OHe⁹⁺ at a bond length of 1.5, lowest π state: from a local energy fitted at a few configurations to a proof

An electron moves around two fixed nuclei on the z axis: A, of charge 8, at z = −0.75, and B, of charge 2, at z = 0.75. Its distances are a from A and b from B. E is the lowest level with angular momentum 1 about the z axis. In atomic units, without the constant Coulomb energy between A and B,
  H = −∇²/2 + V, with V = −8/a − 2/b.
A large variational calculation gives E ≈ −9.29001 (computed), and the continuum for this symmetry starts at 0. The task is to prove a lower bound without a basis set.

Use the prolate spheroidal coordinates λ = 2(a + b)/3 and μ = 2(a − b)/3, and let p = λ² − μ², so that λ ≥ 1, −1 ≤ μ ≤ 1 and V = 8μ/p − 40λ/(3p). The lowest state is unique and has no nodes beyond those that its symmetry forces, so it is χ times a function of λ and μ, where χ = x + iy. As ∇²χ = 0, ∇²(χf) = χΔf, where Δf = ∇²f + 2∇χ·∇f/χ. Then
  |∇λ|² = 16(λ² − 1)/(9p), |∇μ|² = 16(1 − μ²)/(9p), ∇λ·∇μ = 0, Δλ = 64λ/(9p), Δμ = −64μ/(9p).

The local energy of φ = χ exp(−S) is
  W = Hφ/φ = V + ΔS/2 − |∇S|²/2.
For any state ψ of this form, integration by parts gives ⟨ψ|H − W|ψ⟩ = ∫|∇ψ − ψ∇φ/φ|²/2 ≥ 0, so E ≥ inf W (Barta's inequality). Here S must be finite inside the region. It may have cusps, but no kink across a surface, which would add a delta function to W. It is easy to choose the coefficients that maximize the lowest W on a sample of configurations, but that proves nothing, since the optimum tends to push W down wherever it is not sampled. So minimize W numerically to find a counterexample, a simple configuration where W is lower, add it to the sample, and optimize again. The coefficients are rounded one at a time, optimizing the rest again. Rounding can lower W a little. The final bound is a round number just below inf W, and its gap to E comes from the printed numbers. Where W can diverge, the constraint is that its leading coefficient is not negative. Limits are for ε → 0⁺.

Take S = αλ + βμ + γ ln(3 − μ²) + δ/(2 + μ), for which
  W = −8α²(λ² − 1)/(9p) + 8(4α − 15)λ/(9p) + 8(9 − 4β)μ/(9p) + 32δμ/(9p(2 + μ)²) + 16δ(1 − μ²)/(9p(2 + μ)³) − 16γ(1 − μ²)/(9p(3 − μ²)) + 64γμ²/(9p(3 − μ²)) − 32γμ²(1 − μ²)/(9p(3 − μ²)²) − 8(1 − μ²)(β − δ/(2 + μ)² − 2γμ/(3 − μ²))²/(9p).
The last two terms of S were picked by scanning about 35 simple ones, with constants sized from the variational wave function. That scan already optimized S over all configurations, and proved E ≥ −9.356 with
  S = 3.1λ + 2.911μ + 1.23 ln(3 − μ²) + 1.2/(2 + μ).
Here the coefficients are found again from a sample, and the known optimum's gap to E sets how finely to round, and when to stop.

Begin with a sample of typical configurations, drawn at random from the variational wave function and moved to the nearest points of a coarse grid:
  λ = 1.1, μ = −0.5 (0.45 from A): W ≈ −19.44 + 4.074α + 1.852β + 0.07652γ − 0.4115δ − (0.441α)² − (0.8333β + 0.303γ − 0.3704δ)²
  λ = 2, μ = −1 (on the axis, 0.75 from A): W = −8α²/9 + 64α/27 + 32β/27 + 32γ/27 − 32δ/27 − 104/9
  λ = 1.5, μ = −0.5 (0.75 from A): W ≈ −12 + 2.6667α + 0.88889β + 0.036731γ − 0.19753δ − (0.74536α)² − (0.57735β + 0.20995γ − 0.2566δ)²
  λ = 2, μ = −0.5 (1.1 from A): W ≈ −8.1778 + 1.8963α + 0.47407β + 0.01959γ − 0.10535δ − (0.84327α)² − (0.42164β + 0.15332γ − 0.18739δ)²
  λ = 1.25, μ = −1 (on the axis, 0.19 from A): W = −8α²/9 + 640α/81 + 512β/81 + 512γ/81 − 512δ/81 − 1184/27
  λ = 1.25, μ = −0.5 (0.56 from A): W ≈ −15.746 + 3.3862α + 1.3545β + 0.055971γ − 0.301δ − (0.61721α)² − (0.7127β + 0.25916γ − 0.31675δ)²
  λ = 1.5, μ = 0 (in the midplane): W = −40α²/81 − 32β²/81 + 16βδ/81 − 2δ²/81 + 64α/27 − 64γ/243 + 8δ/81 − 80/9
The last two were added one at a time, because the fits to smaller samples gave huge coefficients.

Round 1. The best coefficients for the sample are about δ = −39, γ = −29.59, β = −6.01 and α = 2.65, and the lowest W in it is then −7.667. That is above the computed E, so W must be lower somewhere else.
A counterexample is λ = 1, μ = 1 − ε (at B), where
  εW → 16α/9 − 16β/9 + 16γ/9 + 16δ/81 − 8/3.
With these coefficients that is −48, so W → −∞. Add it to the sample.

Round 2. The best coefficients for the sample are about δ = −3.1, γ = −0.59, β = 0.546 and α = 2.981, and the lowest W in it is then −8.885. That is above the computed E, so W must be lower somewhere else.
A counterexample is λ = 1, μ = −0.96 (between A and B, 0.030 from A), where
  W ≈ −268 + 45.35α + 43.54β + 38.61γ − 38.67δ − (0.9428β + 0.871γ − 0.8717δ)².
With these coefficients that is −19.3. Add it to the sample.

Round 3. The best coefficients for the sample are about δ = −3.2, γ = −0.52, β = 0.63 and α = 3.011, and the lowest W in it is then −8.991. That is above the computed E, so W must be lower somewhere else.
A counterexample is λ = 1, μ = −0.9 (between A and B, 0.075 from A), where
  W ≈ −108.07 + 18.713α + 16.842β + 12.431γ − 12.583δ − (0.94281β + 0.77491γ − 0.77918δ)².
With these coefficients that is −14.52. Add it to the sample.

Round 4. The best coefficients for the sample are about δ = −1.9, γ = 0.068, β = 1.457 and α = 3.101, and the lowest W in it is then −9.205. That is above the computed E, so W must be lower somewhere else.
A counterexample is λ = 1, μ = −0.8 (between A and B, 0.15 from A), where
  W ≈ −54.815 + 9.8765α + 7.9012β + 4.1949γ − 4.4582δ − (0.94281β + 0.63919γ − 0.65473δ)².
With these coefficients that is −11.00. Add it to the sample.

Round 5. The best coefficients for the sample are about δ = 0.75, γ = 1.01, β = 2.688 and α = 3.103, and the lowest W in it is then −9.266. That is above the computed E, so W must be lower somewhere else.
A counterexample is λ = 1.2, μ = 1 (on the axis, 0.15 from B), where
  W = −8α²/9 + 320α/33 − 800β/99 + 800γ/99 + 800δ/891 − 200/11.
With these coefficients that is −9.537. Add it to the sample.

Round 6. The best coefficients for the sample are about δ = 0.79, γ = 1.05, β = 2.688 and α = 3.104, and the lowest W in it is then −9.268. That is above the computed E, so W must be lower somewhere else.
A counterexample is λ = 1.3, μ = −0.8 (0.38 from A), where
  W ≈ −22.603 + 4.4021α + 2.709β + 1.4383γ − 1.5285δ − (0.76428α)² − (0.55205β + 0.37427γ − 0.38337δ)².
With these coefficients that is −9.460. Add it to the sample.

Round 7. The best coefficients for the sample are about δ = 1.2, γ = 1.221, β = 2.919 and α = 3.094, and the lowest W in it is then −9.334.
A counterexample is λ = 1.33, μ = 1 (on the axis, 0.25 from B), where
  W ≈ −12.659 + 6.1502α − 4.6242β + 4.6242γ + 0.5138δ − (0.94281α)².
With these coefficients that is −9.375. Add it to the sample.

Round 8. The best coefficients for the sample are about δ = 1.22, γ = 1.24, β = 2.92 and α = 3.093, and the lowest W in it is then −9.334.
A counterexample is λ = 1.4, μ = −1 (on the axis, 0.30 from A), where
  W = −8α²/9 + 140α/27 + 100β/27 + 100γ/27 − 100δ/27 − 250/9.
With these coefficients that is −9.355. Add it to the sample.

Round 9. The best coefficients for the sample are about δ = 1.2, γ = 1.23, β = 2.916 and α = 3.091, and the lowest W in it is then −9.335.
A counterexample is λ = 1.4, μ = −0.7 (0.53 from A), where
  W ≈ −16.508 + 3.3862α + 1.6931β + 0.6027γ − 0.72111δ − (0.7619α)² − (0.55533β + 0.30975γ − 0.3286δ)².
With these coefficients that is −9.353. Add it to the sample.

Round 10. The best coefficients for the sample are about δ = 1.26, γ = 1.253, β = 2.95 and α = 3.09, and the lowest W in it is then −9.346.
A counterexample is λ = 1.3, μ = 0.96 (0.26 from B), where
  W ≈ −12.563 + 6.0154α − 4.4421β + 3.9389γ + 0.51399δ − (0.89342α)² − (0.30115β − 0.2782γ − 0.034372δ)².
With these coefficients that is −9.364. Add it to the sample.

Round 11. The best coefficients for the sample are about δ = 1.27, γ = 1.26, β = 2.952 and α = 3.09, and the lowest W in it is then −9.347.
A counterexample is λ = 1.4, μ = −0.6 (0.60 from A), where
  W ≈ −14.6667 + 3.11111α + 1.33333β + 0.263238γ − 0.421121δ − (0.730297α)² − (0.596285β + 0.271039γ − 0.304227δ)².
With these coefficients that is −9.355. Add it to the sample.

Round 12. The best coefficients for the sample are about δ = 1.2, γ = 1.23, β = 2.915 and α = 3.08, and the lowest W in it is then −9.351.
A counterexample is λ = 1.3, μ = −0.7 (0.45 from A), where
  W ≈ −19.111 + 3.8519α + 2.0741β + 0.73831γ − 0.88336δ − (0.71492α)² − (0.61464β + 0.34283γ − 0.36369δ)².
With these coefficients that is −9.359. Add it to the sample.

Round 13. The best coefficients for the sample are about δ = 1.21, γ = 1.23, β = 2.921 and α = 3.09, and the lowest W in it is then −9.351.
No configuration is much lower now. With S = 3.09λ + 2.921μ + 1.23 ln(3 − μ²) + 1.21/(2 + μ), the inequality W ≥ −9.356, with its denominators cleared, was verified rigorously for all configurations by Bernstein subdivision. That proves E ≥ −9.356, which leaves a gap of 0.066 to the computed E. This bound is the same as the one that the scan had already proved. Without rounding, the lowest W in the sample could reach −9.350 (computed). So no coefficients can give more than about that, and the rest of the gap needs more terms.